Sums of squares for the XYZ chain

Each site n ∈ ℤ has a spin ½, with Pauli matrices Xₙ, Yₙ, Zₙ, and

H = Σₙ [XₙXₙ₊₁ + 0.25 YₙYₙ₊₁ − 2 ZₙZₙ₊₁].

Bound the ground-state energy per site, e, by writing H as a constant plus squares.

Bounds are rounded outwards (lower ones down, upper ones up). Gaps come from the printed numbers.

Term by term, e ≥ −3.25. Anticommuting terms do better: (X₁X₂ − 2Z₂Z₃)² = 5, which leaves 0.25Y₁Y₂, so e ≥ −√5 − 0.25 ≥ −2.487.

A square A†A has a nonnegative mean, and a Pauli string's lies in [−1, 1]. Write ≃ for equality once summed over translates.
A = 8 − 7Z₁Z₂ + 4X₂X₃ + Y₂Y₃ has A†A = 130 − 112Z₁Z₂ + 64X₂X₃ + 16Y₂Y₃ − 8Z₂Z₃ ≃ 130 + 64X₁X₂ + 16Y₁Y₂ − 120Z₁Z₂.
The summand of H is then ≃ 0.015625 A†A − 2.03125 − 0.125 Z₁Z₂, so e ≥ −2.03125 − 0.125 = −2.15625.

Matrix-product states of bond dimension χ give e ≤ −2.0726 (χ = 2) and −2.0733 (χ = 4 to 32). The best product state found has −2.0000, which puts the correlation energy at about 0.0733. Gaps to −2.0733 below are fractions of that.

A semidefinite program finds the best squares built from all strings, of limited length, in a window of sites, with leftover terms of H bounded by their size:

most factors | most sites spanned | window | strings | e ≥ | gap | time
1 | 1 | 4 | 13 | −3.25 | 16× | 0.02 s
1 | 1 | 12 | 37 | −3.25 | 16× | 0.03 s
2 | 2 | 4 | 40 | −2.144 | 96% | 0.02 s
2 | 2 | 10 | 112 | −2.102 | 39% | 0.07 s
2 | 3 | 6 | 100 | −2.099 | 35% | 0.06 s
3 | 3 | 4 | 112 | −2.144 | 96% | 0.05 s
3 | 3 | 6 | 208 | −2.088 | 20% | 0.2 s
2 | 3 | 10 | 184 | −2.093 | 27% | 0.3 s
3 | 3 | 8 | 304 | −2.0769 | 4.9% | 1 s
3 | 3 | 12 | 496 | −2.0749 | 2.2% | 6 s
3 | 4 | 6 | 397 | −2.088 | 20% | 0.6 s
4 | 4 | 6 | 640 | −2.088 | 20% | 3 s

So −2.0749 ≤ e ≤ −2.0733. The lower bound comes from the row (3, 3, 12), by a separate certificate that is not printed.

uncertified mean | best row's optimum | trial state
XₙXₙ₊₁ | −0.208 | −0.200
YₙYₙ₊₁ | 0.194 | 0.188
ZₙZₙ₊₁ | 0.958 | 0.960